Glauber dynamics of a lattice gas on the stack of honeycomb layers

Every site of the stack of honeycomb layers (each site has 3 in-plane bonds and 2 interlayer bonds) has a particle (●) or none (○). A configuration's weight has a factor 3 per bond with both ends occupied and 2/3 per particle. At rate 1 each site is redrawn given the rest. Bound the generator's least nonzero decay rate Δ, for all large periodic systems whose sides are multiples of 6 cells.

All bounds and ranges are rounded outwards (lower limits down, upper ones up). The percentage width comes from the printed bounds.

Dobrushin's bound. A one-site difference between two coupled copies heals at rate 1. It spreads to a neighbour no faster than its influence, the total variation by which it changes that neighbour's law. So Δ ≥ 1 − Σ influence. Throughout, outside neighbours are treated as independent, even if shared or adjacent, which only adds cases. A site's law, as one neighbour (the partner) changes, with one row for each value of its odds:
other neighbours | odds ●:○ without the partner | P(●) if the partner is ●, ○ | influence
in-plane bond:
in-plane ●●, interlayer ●● | 54:1 | 162/163, 54/55 | 108/8965
in-plane ●●, interlayer ●○ | 18:1 | 54/55, 18/19 | 36/1045
in-plane ●●, interlayer ○○ | 6:1 | 18/19, 6/7 | 12/133
in-plane ●○, interlayer ○○ | 2:1 | 6/7, 2/3 | 4/21
in-plane ○○, interlayer ○○ | 2:3 | 2/3, 2/5 | 4/15
interlayer bond:
in-plane ●●●, interlayer ● | 54:1 | 162/163, 54/55 | 108/8965
in-plane ●●●, interlayer ○ | 18:1 | 54/55, 18/19 | 36/1045
in-plane ●●○, interlayer ○ | 6:1 | 18/19, 6/7 | 12/133
in-plane ●○○, interlayer ○ | 2:1 | 6/7, 2/3 | 4/21
in-plane ○○○, interlayer ○ | 2:3 | 2/3, 2/5 | 4/15
Here 1 − (3·4/15 + 2·4/15) is −1/3, so it fails.

Pairs. Minus the generator is a sum H of projectors hₓ = 1 − (conditional average over site x), which commute unless adjacent, so H² ≥ H + Σ{h,h′} over bonds. Also {h,h′} ≥ −c(h + h′), with c the two sites' maximal correlation given the rest. The largest distinct values:
bond | their odds without each other | joint weights | c²
in-plane | 2:3, 2:3 | [[4,2], [2,3]] | 8²/(6·5·6·5) = 16/225
interlayer | 2:3, 2:3 | [[4,2], [2,3]] | 8²/(6·5·6·5) = 16/225
So the largest c on each bond equals the largest influence, and this gains nothing on Dobrushin.

The coefficient of h may depend on the other sites, which h leaves alone. An exact check shows {h,h′} + ah + a′h′ ≥ 0 with these a, listed by the site's odds without its partner, for partner ●, ○:
interlayer bond: 54:1 → 0.1, −0.05; 18:1 → 0.14, −0.06; 6:1 → 0.21, −0.06; 2:1 → 0.34, −0.04; 2:3 → 0.69, 0.1
in-plane bond: 54:1 → 0.1, −0.05; 18:1 → 0.14, −0.06; 6:1 → 0.21, −0.06; 2:1 → 0.34, −0.04; 2:3 → 0.69, 0.1
Over its bonds, a site's a add up, for example, to −0.06 + 0.21 − 0.06 + 2·0.21 = 0.51 amid in-plane ●●○, interlayer ●○; −2·0.06 − 0.06 + 2·0.34 = 0.5 amid in-plane ●●○, interlayer ○○; 2·0.21 − 2·0.06 + 0.21 = 0.51 amid in-plane ●○○, interlayer ●●; −0.06 + 0.34 − 2·0.06 + 0.34 = 0.5 amid in-plane ●○○, interlayer ●○; −2·0.04 − 2·0.04 + 0.69 = 0.53 amid in-plane ●○○, interlayer ○○; 2·0.34 − 3·0.06 = 0.5 amid in-plane ○○○, interlayer ●●; −0.04 + 0.69 − 3·0.04 = 0.53 amid in-plane ○○○, interlayer ●○. The largest possible sum is 0.53, so Δ ≥ 0.47.

Clusters. A semidefinite program shares the products in H² among the bonds and the connected sets of k sites, so that each set's Σb{h,h′} + Σah is ≥ 0 for every boundary. Then Δ ≥ 1 − Σa, summed over the sets that contain a site.
k | shapes | boundary cases | Δ ≥ (each a constant) | Δ ≥ (each a depends on the neighbours) | unknowns in the latter | seconds
2 | 2 | 30 | fails (≈ −0.33) | 0.507 | 20 | 0.04
3 | 3 | 250 | fails (≈ −0.22) | 0.708 | 107 | 0.5
4 | 10 | 2301 | fails (≈ −0.055) | 0.839 | 383 | 31
Without the positive products of non-neighbours, k = 4 gives 0.585.

Upper bound. Δ ≤ ⟨H²⟩/⟨H⟩ for any test function. Take Σεₓuₓ, with u = 1, 0 on ●, ○ and ε of one sign. With dₓ = hₓuₓ, the ratio is 1 + 2Σ_bonds Re(ε*ε′)⟨dd′⟩/Σ_sites |ε|²⟨d²⟩. Each average lies between its extremes over all boundary conditions of a surrounding patch:
patch | ⟨d²⟩ | ⟨dd′⟩ in-plane | ⟨dd′⟩ interlayer | Δ ≤
10 sites (0.03 s) | 0.0064 to 0.0187 | −0.00169 to −0.00008 | −0.00123 to −0.00008 | 0.979
14 sites (0.05 s) | 0.0064 to 0.0103 | −0.000524 to −0.000081 | −0.000359 to −0.000081 | 0.961
20 sites (1 s) | 0.00648 to 0.00779 | −0.000163 to −0.000082 | −0.000167 to −0.000082 | 0.948
Per cell, the last is 1 + (−6·0.000082 − 4·0.000082)/(2·0.00779). So 0.839 ≤ Δ ≤ 0.948, a width of 11% of the upper bound.